Zero-point energy of HBS with the exact kinetic energy

In HBS, let ρ₁ and ρ₂ be the vectors from the central B to H and S, in units of 1.169 and 1.599 Å, and θ the angle between them. Put uᵢ = 1/|ρᵢ|, zᵢ = 1 − uᵢ and d = cos θ + 1. With the commonest isotopes and the centre of mass removed, in cm⁻¹,

H = −12.24∇₁² − 0.2062∇₂² − (1.059∇₁ + 0.7739∇₂)² + V₁ + V₂ + (12.24u₁² + 0.2062u₂²)(1280d + 1190d²) + W,
V₁ = 148000z₁² + 27000z₁³ + 10000z₁⁶,
V₂ = 478000z₂² − 555000z₂³ + 20000000z₂⁶,
W = −4600z₁z₂.

The potential was fitted to B3LYP/def2-TZVPP gradients near equilibrium, except for the sixth powers, which were added to keep each Vᵢ above most of its quadratic term. The rounded numbers define H. Bound the lowest of its levels E₀ ≤ E₁ ≤ … with zero angular momentum. All claims are about this model, not about experiment.

Bounds, including any figure marked "at least", are rounded outwards (lower ones down, upper ones up), and the coefficients of inequalities in the safe direction. Gaps and percentages come from the printed bounds.

Three steps lead to a solvable operator below H. The term with the sum of gradients is the central B atom's kinetic energy, which is nonnegative and is dropped. By Sturm's theorem V₁ ≥ 130000z₁² and V₂ ≥ 398000z₂². And completing squares, −4600z₁z₂ ≥ −626z₁² − 8460z₂².

At zero angular momentum ψ depends only on the lengths ρᵢ and on c = cos θ, and on ρ₁ρ₂ψ each −∇ᵢ² acts as −∂²/∂ρᵢ² + uᵢ²L², with L² = −∂_c(1 − c²)∂_c. What is left therefore separates, since both bonds see the same angular operator L² + 1280d + 1190d². Its lowest levels λ are at least 50.98 and 156.28, as found in Legendre polynomials with the potential among high degrees replaced by its minimum.

Each bond is then a Kratzer problem k(−∂²/∂ρ² + λu²) + Dz², with levels D(1 − g/n²) for g = D/k and n = v + ½ + √(g + λ + ¼), v = 0, 1, …. For B–H, k = 12.24 and D = 130000 − 626 = 129374, so g ≈ 10569.8 and the lowest has n − √g ≈ 0.748849 and an energy of at least 1864.29. For B–S, k = 0.2062 and D = 398000 − 8460 = 389540, so g ≈ 1889140 and the lowest has n − √g ≈ 0.518636 and an energy of at least 293.81. Adding the two bonds' energies at the same λ, for quanta (v₁, v₂, angular), gives E₀ ≥ 2158.1 from (0, 0, 0), E₁ ≥ 2723.66 from (0, 1, 0), E₂ ≥ 3288 from (0, 2, 0) and E₃ ≥ 3425.54 from (0, 0, 1) (100 ms).

That bound on E₀ is 553 under the best upper bound below, or 20% of E₀. In the best trial state below (uncertified), the central atom's kinetic energy accounts for 344 of it, the lowered stretching curves for 138 and the cross terms for 9; the other 62 is gained by relaxing the state.

Temple's inequality needs a bound on E₁ above E₀ ≈ 2711.3, and 2723.66 leaves a margin of only 12. Call the separable operator H₀. The levels of H₀ + t(H − H₀) rise with t, so a lower bound at one t holds at all larger t, and for H. If at some t a level's Ritz value is under the known bound on the next, Lehmann's method bounds that level and all lower ones from below. Starting from the separable state (0, 2, 0), with 520 functions (25 s):

t | known | Ritz value of the level beneath, at this t | new bounds
0.38 | E₂ ≥ 3288 | 3232.8 | E₁ ≥ 3232.7

Now take ρ₁^105.4 exp(−105ρ₁) ρ₂^771.9 exp(−771ρ₂) (1 − cos θ)^44 times a polynomial in ρ₁, ρ₂ and cos θ. All integrals are rational multiples of its norm (3.2 s). The Ritz energy ε is an upper bound, and with E₁ ≥ 3232.7 and the variance σ², Temple's lower bound is ε − σ²/(3232.7 − ε), provided that the denominator is positive.

degree | functions | ε | σ² | Temple's bound | gap/E₀
0 | 1 | 2725 | 51150 | 2623 | 3.8%
2 | 10 | 2711.6 | 1827 | 2708.0 | 0.13%
4 | 35 | 2711.28 | 54.81 | 2711.17 | 0.0041%
6 | 84 | 2711.2701 | 0.9978 | 2711.2681 | 7.4×10⁻⁵%
8 | 165 | 2711.27003 | 0.01489 | 2711.26999 | 1.5×10⁻⁶%
10 | 286 | 2711.27002 | 0.0002247 | 2711.27001 | 3.7×10⁻⁷%

So 2711.27001 ≤ E₀ ≤ 2711.27002 for HBS. The harmonic frequencies of this H are 2836.5, 1191.2, 709.7 and 709.7, and half their sum, 2723.55, is too high by at least 12. The best state has ⟨z₁⟩ = 0.0127, ⟨z₂⟩ = 0.00254 and ⟨d⟩ = 0.021, uncertified.

Gaps and ratios use the printed bounds unless stated. Intermediate decimals and uncertified values are each rounded from full precision, but the half sum and the gain from relaxing use the printed ones. The final lower bound is the row of degree 10.